At which order in the interaction does each density-matrix bound fail? H₃GeSiH₃, (8e, 8o)

The model geometry is C3v, with these bond lengths in Å: Ge–Si 2.38; Si–H1, Si–H2, Si–H3 1.49; Ge–H4, Ge–H5, Ge–H6 1.54. Angles: H1–Si–Ge 110°, H4–Ge–Si 111°. Dihedrals: H1–Si–Ge–H4 −60°, H2–Si–Ge–H4 180°. H is the Coulomb Hamiltonian of 8 electrons in the 8 active orbitals of a ¹A′ CASSCF/cc-pVDZ solution, with 22 inner orbitals (16 a′, 6 a″) kept full. The orbitals listed are the canonical Hartree–Fock orbitals of this H. This finite model is defined by its integrals in double precision, and its lower bounds say nothing about the continuum.

Orbitals (Cs labels; main atomic weights):
1 (a′): σ(Ge–Si, Ge–H); Ge 4s 55%, H4/H5/H6 1s 36%
2 (a′): σ(Ge–H5); Ge 4p 42%, H5 1s 38%
3 (a″): σ(Ge–H4, Ge–H6); H4/H6 1s 56%, Ge 4p 42%
4 (a′): σ(Ge–Si); Ge 4p 45%, Si 3p 29%
5 (a′): σ*(Ge–Si); Si 3p 24%, Ge 4s 24%, Ge 4p 19%
6 (a′): σ*(Ge–H); H4/H5/H6 1s 42%, Ge 4p 32%
7 (a′): σ*(Ge–H5); Ge 4p 53%, H5 1s 28%
8 (a″): σ*(Ge–H4, Ge–H6); Ge 4p 53%, H4/H6 1s 42%

The determinant Φ with occupations |22220000⟩ lies at −2367.7436 hartree. E is H's lowest singlet eigenvalue, in millihartree (mEh) from there, and −E will be called the correlation energy. Now let F be Φ's Fock operator and H(λ) = F + λ(H − F), with integrals again in double precision. E(λ) is its lowest singlet eigenvalue minus ⟨Φ|H(λ)|Φ⟩. How do the lower bounds on E(λ)/λ² depend on λ?

Energy bounds are rounded outwards (lower ones down, upper ones up). The gaps and percentages that follow come from the printed numbers.

⟨H⟩ is linear in the one- and two-electron density matrices (the moments), so its minimum under conditions that every state obeys is a lower bound, here certified in interval arithmetic. The minimizing moments are called the optimum. With annihilators a, occupations n = a†a and their total N, ⟨B†B⟩ ≥ 0 for any linear combination B of monomials aa (D), a†a† (Q) or a†a (G). For aaa (T1) or a†aa (T2), the three-electron terms cancel in ⟨B†B + BB†⟩ ≥ 0. The moments are spin-invariant, and obey the sum rules ⟨X(N − 8)⟩ = ⟨XS_z⟩ = 0 for X = 1 or a†a.

The orbital energies are −729, −468, −468, −425, 355, 474, 478, 478 mEh. As λ → 0, E/λ² tends to the MP2 energy. In it, moving electrons i,j → a,b gives −c(x² + y² − xy)/Δ, with the repulsion integrals x = (i,a|j,b) and y = (i,b|j,a), the rise Δ in orbital energies, and c = 1, 2 or 4 orderings of the indices. The largest terms are:
4,4 → 5,5: (4,5|4,5) = 75, so −75²/1560 = −3.6
3,3 → 8,8: (3,8|3,8) = 76, so −76²/1892 = −3.1
2,2 → 7,7: (2,7|2,7) = 76, so −76²/1892 = −3.1
2,3 → 6,8: (2,6|3,8) = −30 and (2,8|3,6) = −30, so −4×(30² + 30² − 30×30)/1888 = −1.9
2,2 → 6,6: (2,6|2,6) = 52, so −52²/1884 = −1.4
3,3 → 6,6: (3,6|3,6) = 52, so −52²/1884 = −1.4
1,2 → 6,7: (1,6|2,7) = 29 and (1,7|2,6) = 26, so −4×(29² + 26² − 29×26)/2149 = −1.4
From unrounded integrals, all terms add up to −35.43 (uncertified).

Bounds on E/λ², from above by the numerically exact full-CI state Ψ, with each gap as a share of that correlation energy. Pauli caps each spin orbital at one electron, and – was not solved.
λ | weight of Φ | upper | D+Pauli | DQ | DG | DQG | DQG+T1 | DQG+T1+T2
1/32 | 0.99998 | −35.817 | −36566 (101991%) | −114.0 (218%) | −45.67 (28%) | −43.60 (22%) | −37.522 (4.8%) | –
1/16 | 0.99992 | −36.213 | −18502 (50992%) | −114.1 (215%) | −46.20 (28%) | −44.10 (22%) | −37.911 (4.7%) | –
1/8 | 0.9997 | −37.0339 | −9478 (25493%) | −114.3 (209%) | −47.30 (28%) | −45.14 (22%) | −38.718 (4.5%) | −37.0345 (0.0016%)
1/4 | 0.9986 | −38.7977 | −4965 (12697%) | −114.9 (196%) | −49.67 (28%) | −47.36 (22%) | −40.457 (4.3%) | −38.8001 (0.0062%)
1/2 | 0.9931 | −42.9088 | −2705 (6204%) | −116.4 (171%) | −55.20 (29%) | −52.54 (22%) | −44.560 (3.8%) | −42.9210 (0.028%)
1 | 0.956 | −54.5809 | −1604 (2839%) | −123.7 (127%) | −71.01 (30%) | −67.24 (23%) | −56.76 (4.0%) | −54.6693 (0.16%)
2 | 0.353 | −119.99 | −1095 (813%) | −702 (485%) | −147.2 (23%) | −141.9 (18%) | −126.43 (5.4%) | −122.13 (1.8%)
−1/2 | 0.9966 | −30.2480 | −4566 (14995%) | −122.4 (305%) | −38.28 (27%) | −36.66 (21%) | −32.063 (6.0%) | −30.2533 (0.018%)
−1 | 0.990 | −26.4517 | −2660 (9956%) | −213.1 (706%) | −33.36 (26%) | −32.01 (21%) | −28.354 (7.2%) | −26.4696 (0.068%)
seconds at λ = 1 | – | – | 0.1 | 0.2 | 0.3 | 0.4 | 0.8 | 5.6

If a gap in E goes as λᵖ, then doubling λ multiplies the gap in E/λ² by 2ᵖ⁻².
conditions | λ | p
D+Pauli | 1/32 to 1/16 | 2 + log₂(18465.787/36530.183) = 1.0
DQ | 1/32 to 1/16 | 2 + log₂(77.887/78.183) = 2.0
DG | 1/32 to 1/16 | 2 + log₂(9.987/9.853) = 2.0
DQG | 1/32 to 1/16 | 2 + log₂(7.887/7.783) = 2.0
DQG+T1 | 1/32 to 1/16 | 2 + log₂(1.698/1.705) = 2.0
DQG+T1+T2 | 1/4 to 1/2 | 2 + log₂(0.0122/0.0024) = 4.3
To judge by these couplings: D+Pauli fails already at first order; DQ, DG, DQG and DQG+T1 get the second-order (MP2) term wrong; DQG+T1+T2 has an error that falls much faster than λ².

An eigenvalue is the least value of a condition's mean square over B with coefficients of norm 1. These are uncertified, like the moments below (– if above −10⁻⁵).
λ | 1/8 | 1/4 | 1/2 | 1 | 2 | −1/2 | −1
G at the DQ optimum | −0.0033 | −0.013 | −0.053 | −0.20 | −3.0 | −0.034 | −0.60
T1 at the DQG optimum | −0.00007 | −0.00031 | −0.0016 | −0.010 | −0.12 | −0.00072 | −0.0021
T2 at the DQG optimum | −0.00012 | −0.00054 | −0.0027 | −0.017 | −0.16 | −0.0012 | −0.0037

At λ = 1/4, the DQ optimum violates G, for example on orbitals 1 [σ(Ge–Si, Ge–H)] and 4 [σ(Ge–Si)]. Take B₁ = a†₁↑a₄↑ and B₂ = a†₄↓a₁↓.
rounded mean of | Ψ | DQ
B₁†B₁ = (1−n₁↑)n₄↑ = n₄↑ − n₁↑n₄↑ | 0.0002 | −0.0002
B₂†B₂ = n₁↓(1−n₄↓) = n₁↓ − n₁↓n₄↓ | 0.0003 | −0.0002
B₁†B₂ = a†₄↑a₁↑a†₄↓a₁↓ = a†₄↑a†₄↓a₁↓a₁↑ | 0.0001 | 0.0012
The last column's −0.0002 for B₁ is already impossible, and the cross term makes it worse. For B = B₁ − B₂, ⟨B†B⟩ = −0.0002 − 0.0002 − 2×0.0012 = −0.0028, against 0.0003 in Ψ.

At λ = 1/4, the DQG optimum violates T1, for example on orbitals 1 [σ(Ge–Si, Ge–H)], 4 [σ(Ge–Si)], 5 [σ*(Ge–Si)] and 6 [σ*(Ge–H)]. Take B₁ = a₆↓a₆↑a₅↑ and B₂ = a₅↑a₄↓a₁↑ (braces are anticommutators).
rounded mean of | Ψ | DQG
{B₁†, B₁} = n₅↑n₆↑n₆↓ + (1−n₅↑)(1−n₆↑)(1−n₆↓) = 1 − n₅↑ − n₆↑ − n₆↓ + n₅↑n₆↑ + n₅↑n₆↓ + n₆↑n₆↓ | 0.99910 | 0.99954
{B₂†, B₂} = n₁↑n₄↓n₅↑ + (1−n₁↑)(1−n₄↓)(1−n₅↑) | 0.00010 | 0.00002
{B₁†, B₂} = [n₅↑ + (1−n₅↑)]a†₆↑a†₆↓a₄↓a₁↑ = a†₆↑a†₆↓a₄↓a₁↑ | 0.00379 | 0.01006
In the last column the cross term's size exceeds the Cauchy–Schwarz limit √(0.99954×0.00002) = 0.00447. For B = B₁ − 64B₂, ⟨B†B + BB†⟩ = 0.99954 + 4096×0.00002 − 128×0.01006 = −0.20622, against 0.92358 in Ψ.

At λ = 1/4, the DQG optimum violates T2, for example on orbitals 1 [σ(Ge–Si, Ge–H)], 4 [σ(Ge–Si)] and 5 [σ*(Ge–Si)]. Take B₁ = a†₅↓a₄↑a₁↑ and B₂ = a†₄↓a₅↑a₁↑.
rounded mean of | Ψ | DQG
{B₁†, B₁} = n₁↑n₄↑(1−n₅↓) + (1−n₁↑)(1−n₄↑)n₅↓ = n₅↓ + n₁↑n₄↑ − n₁↑n₅↓ − n₄↑n₅↓ | 0.99937 | 0.99962
{B₂†, B₂} = n₁↑(1−n₄↓)n₅↑ + (1−n₁↑)n₄↓(1−n₅↑) | 0.00032 | 0.00021
{B₁†, B₂} = −[n₁↑ + (1−n₁↑)]a†₄↑a†₄↓a₅↓a₅↑ = −a†₄↑a†₄↓a₅↓a₅↑ | 0.01314 | 0.01669
In the last column the cross term's size exceeds the Cauchy–Schwarz limit √(0.99962×0.00021) = 0.01449. For B = B₁ − 46B₂, ⟨B†B + BB†⟩ = 0.99962 + 2116×0.00021 − 92×0.01669 = −0.09150, against 0.46761 in Ψ.

At λ = 2, the DQ optimum violates G, for example on orbitals 3 [σ(Ge–H4, Ge–H6)] and 8 [σ*(Ge–H4, Ge–H6)]. Take B₁ = a†₈↑a₃↓ and B₂ = a†₃↑a₈↓.
rounded mean of | Ψ | DQ
B₁†B₁ = n₃↓(1−n₈↑) = n₃↓ − n₃↓n₈↑ | 0.729 | −0.294
B₂†B₂ = (1−n₃↑)n₈↓ = n₈↓ − n₃↑n₈↓ | 0.172 | −0.294
B₁†B₂ = a†₃↓a₈↑a†₃↑a₈↓ = −a†₃↑a†₃↓a₈↓a₈↑ | 0.251 | 1.167
The last column's −0.294 for B₁ is already impossible, and the cross term makes it worse. For B = B₁ − B₂, ⟨B†B⟩ = −0.294 − 0.294 − 2×1.167 = −2.922, against 0.399 in Ψ.

At λ = −1, the DG optimum violates Q, for example on orbitals 3 [σ(Ge–H4, Ge–H6)], 4 [σ(Ge–Si)], 5 [σ*(Ge–Si)] and 8 [σ*(Ge–H4, Ge–H6)]. Take B₁ = a†₅↑a†₅↓, B₂ = a†₈↑a†₈↓, B₃ = a†₃↑a†₃↓ and B₄ = a†₄↑a†₄↓.
rounded mean of | Ψ | DG
B₁†B₁ = (1−n₅↑)(1−n₅↓) = 1 − n₅↑ − n₅↓ + n₅↑n₅↓ | 0.99686 | 0.99634
B₂†B₂ = (1−n₈↑)(1−n₈↓) = 1 − n₈↑ − n₈↓ + n₈↑n₈↓ | 0.99637 | 0.99610
B₃†B₃ = (1−n₃↑)(1−n₃↓) = 1 − n₃↑ − n₃↓ + n₃↑n₃↓ | 0.00208 | 0.00237
B₄†B₄ = (1−n₄↑)(1−n₄↓) = 1 − n₄↑ − n₄↓ + n₄↑n₄↓ | 0.00175 | 0.00209
B₁†B₂ = a₅↓a₅↑a†₈↑a†₈↓ = a†₈↑a†₈↓a₅↓a₅↑ | 0.00098 | 0.00130
B₁†B₃ = a₅↓a₅↑a†₃↑a†₃↓ = a†₃↑a†₃↓a₅↓a₅↑ | 0.00842 | 0.00350
B₁†B₄ = a₅↓a₅↑a†₄↑a†₄↓ = a†₄↑a†₄↓a₅↓a₅↑ | 0.03517 | 0.04276
B₂†B₃ = a₈↓a₈↑a†₃↑a†₃↓ = a†₃↑a†₃↓a₈↓a₈↑ | 0.03045 | 0.03317
B₂†B₄ = a₈↓a₈↑a†₄↑a†₄↓ = a†₄↑a†₄↓a₈↓a₈↑ | 0.01175 | 0.01425
B₃†B₄ = a₃↓a₃↑a†₄↑a†₄↓ = a†₄↑a†₄↓a₃↓a₃↑ | 0.00096 | −0.00019
For B = B₁ + B₂ − 12B₃ − 23B₄, the last column gives ⟨B†B⟩ = 0.99634 + 0.99610 + 144×0.00237 + 529×0.00209 + 2×0.00130 − 24×0.00350 − 46×0.04276 − 24×0.03317 − 46×0.01425 − 552×0.00019 = −0.16549, against 0.65918 in Ψ.

The DQ gap is 4.2 times the DG gap with repulsion (λ = 1), and 27 times it with attraction (λ = −1).